Ten impenetrable particles of unequal masses

Point particles of masses 3, 1, 1, 3, 1, 1, 3, 1, 2 and 3 keep that order in a hard box of length 1. H = −Σ(1/mᵢ)∂ᵢ², and ψ vanishes at every contact, so this is a billiard in a 10-simplex. Bound its ground energy E, in units of π².

Bounds are rounded outwards (lower ones down, upper ones up). Percentages come from the printed bounds.

Equal masses m are free fermions with E = 385/m, and adding mass lowers E, so 385/3 ≤ E ≤ 385.

Let s₀, …, s₁₀ be the gaps. Their product φ is positive, and its local energy Hφ/φ, whose minimum is a lower bound (Barta), is 2/(3s₀s₁) + 2/(s₁s₂) + 2/(s₂s₃) + 2/(3s₃s₄) + 2/(s₄s₅) + 2/(s₅s₆) + 2/(3s₆s₇) + 2/(s₇s₈) + 1/(s₈s₉) + 2/(3s₉s₁₀). Apply AM–GM with the weights (6, 7, 7, 3, 7, 7, 3, 8, 4, 6)/58. The resulting monomial is least at s = (6, 13, 14, 10, 10, 14, 10, 11, 12, 10, 6)/116, so π²E ≥ 8×58³/(6¹²·7²⁸·8¹²·9⁶·10⁴⁰·11¹¹·12¹²·13¹³·14²⁸·18¹²)^(1/58), or E ≥ 148.3.

Dropping the kinetic energy of every (k + 1)-th particle turns it into a wall that may stand anywhere. A block between walls costs e/length², and by Hölder the blocks together cost at least (Σ∛e)³. Unequal blocks are triangles and tetrahedra, certified by finite elements. Their e and all cube roots are rounded down.

k | frozen particles | blocks' masses and e | cost
1 | 1, 3, 5, 7, 9 | (1) 1; (3) 1/3; (1) 1; (1) 1; (3) 1/3 | (1 + 0.693 + 1 + 1 + 0.693)³ ≥ 84.37
1 | 2, 4, 6, 8, 10 | (3) 1/3; (1) 1; (1) 1; (3) 1/3; (2) 1/2 | (0.693 + 1 + 1 + 0.693 + 0.793)³ ≥ 72.98
2 | 1, 4, 7, 10 | (1, 1) 5; (1, 1) 5; (1, 2) 3.643 | (1.709 + 1.709 + 1.538)³ ≥ 121.7
2 | 2, 5, 8 | (3) 1/3; (1, 3) 3.111; (1, 3) 3.111; (2, 3) 2.062 | (0.693 + 1.459 + 1.459 + 1.272)³ ≥ 116.4
2 | 3, 6, 9 | (3, 1) 3.111; (3, 1) 3.111; (3, 1) 3.111; (3) 1/3 | (1.459 + 1.459 + 1.459 + 0.693)³ ≥ 130.3
3 | 1, 5, 9 | (1, 1, 3) 10.12; (1, 3, 1) 10.83; (3) 1/3 | (2.163 + 2.212 + 0.693)³ ≥ 130.1
3 | 2, 6, 10 | (3) 1/3; (1, 3, 1) 10.83; (3, 1, 2) 7.924 | (0.693 + 2.212 + 1.993)³ ≥ 117.5
3 | 3, 7 | (3, 1) 3.111; (3, 1, 1) 10.12; (1, 2, 3) 8.116 | (1.459 + 2.163 + 2.009)³ ≥ 178.5
3 | 4, 8 | (3, 1, 1) 10.12; (1, 1, 3) 10.12; (2, 3) 2.062 | (2.163 + 2.163 + 1.272)³ ≥ 175.4

Each particle moves in k of its k + 1 rows, so E ≥ 84.37 + 72.98 ≥ 157.3, E ≥ (121.7 + 116.4 + 130.3)/2 ≥ 184.2 and E ≥ (130.1 + 117.5 + 178.5 + 175.4)/3 ≥ 200.5. From above, try Πsᵃ, with a power a for each gap.

gap | adjacent Σ1/m | a | Σ(1/m)/(2a − 1) | mean s
s₀ | 1/3 | 1 | 1/3 | 3/42.5 = 0.071
s₁ | 1/3 + 1 = 4/3 | 3/2 | 2/3 | 4/42.5 = 0.094
s₂ | 1 + 1 = 2 | 7/4 | 4/5 | 4.5/42.5 = 0.106
s₃ | 1 + 1/3 = 4/3 | 3/2 | 2/3 | 4/42.5 = 0.094
s₄ | 1/3 + 1 = 4/3 | 3/2 | 2/3 | 4/42.5 = 0.094
s₅ | 1 + 1 = 2 | 7/4 | 4/5 | 4.5/42.5 = 0.106
s₆ | 1 + 1/3 = 4/3 | 3/2 | 2/3 | 4/42.5 = 0.094
s₇ | 1/3 + 1 = 4/3 | 3/2 | 2/3 | 4/42.5 = 0.094
s₈ | 1 + 1/2 = 3/2 | 3/2 | 3/4 | 4/42.5 = 0.094
s₉ | 1/2 + 1/3 = 5/6 | 5/4 | 5/9 | 3.5/42.5 = 0.082
s₁₀ | 1/3 | 1 | 1/3 | 3/42.5 = 0.071

With Σ(2a + 1) = 42.5 and the fourth column's sum, Dirichlet's integral gives π²E ≤ 41.5×40.5×(1243/180)/4. A polynomial factor improves on it:

degree | terms | E ≤ | excess over 200.5 | time
0 | 1 | 294.0 | 47% | 8 ms
1 | 11 | 291.0 | 45% | 9 ms
2 | 66 | 269.4 | 34% | 20 ms
3 | 286 | 263.2 | 31% | 0.2 s

So 200.5 ≤ E ≤ 263.2, where the lower bound is that of k = 3. The last trial state has the mean gaps (0.062, 0.095, 0.109, 0.096, 0.096, 0.110, 0.096, 0.095, 0.098, 0.081, 0.062).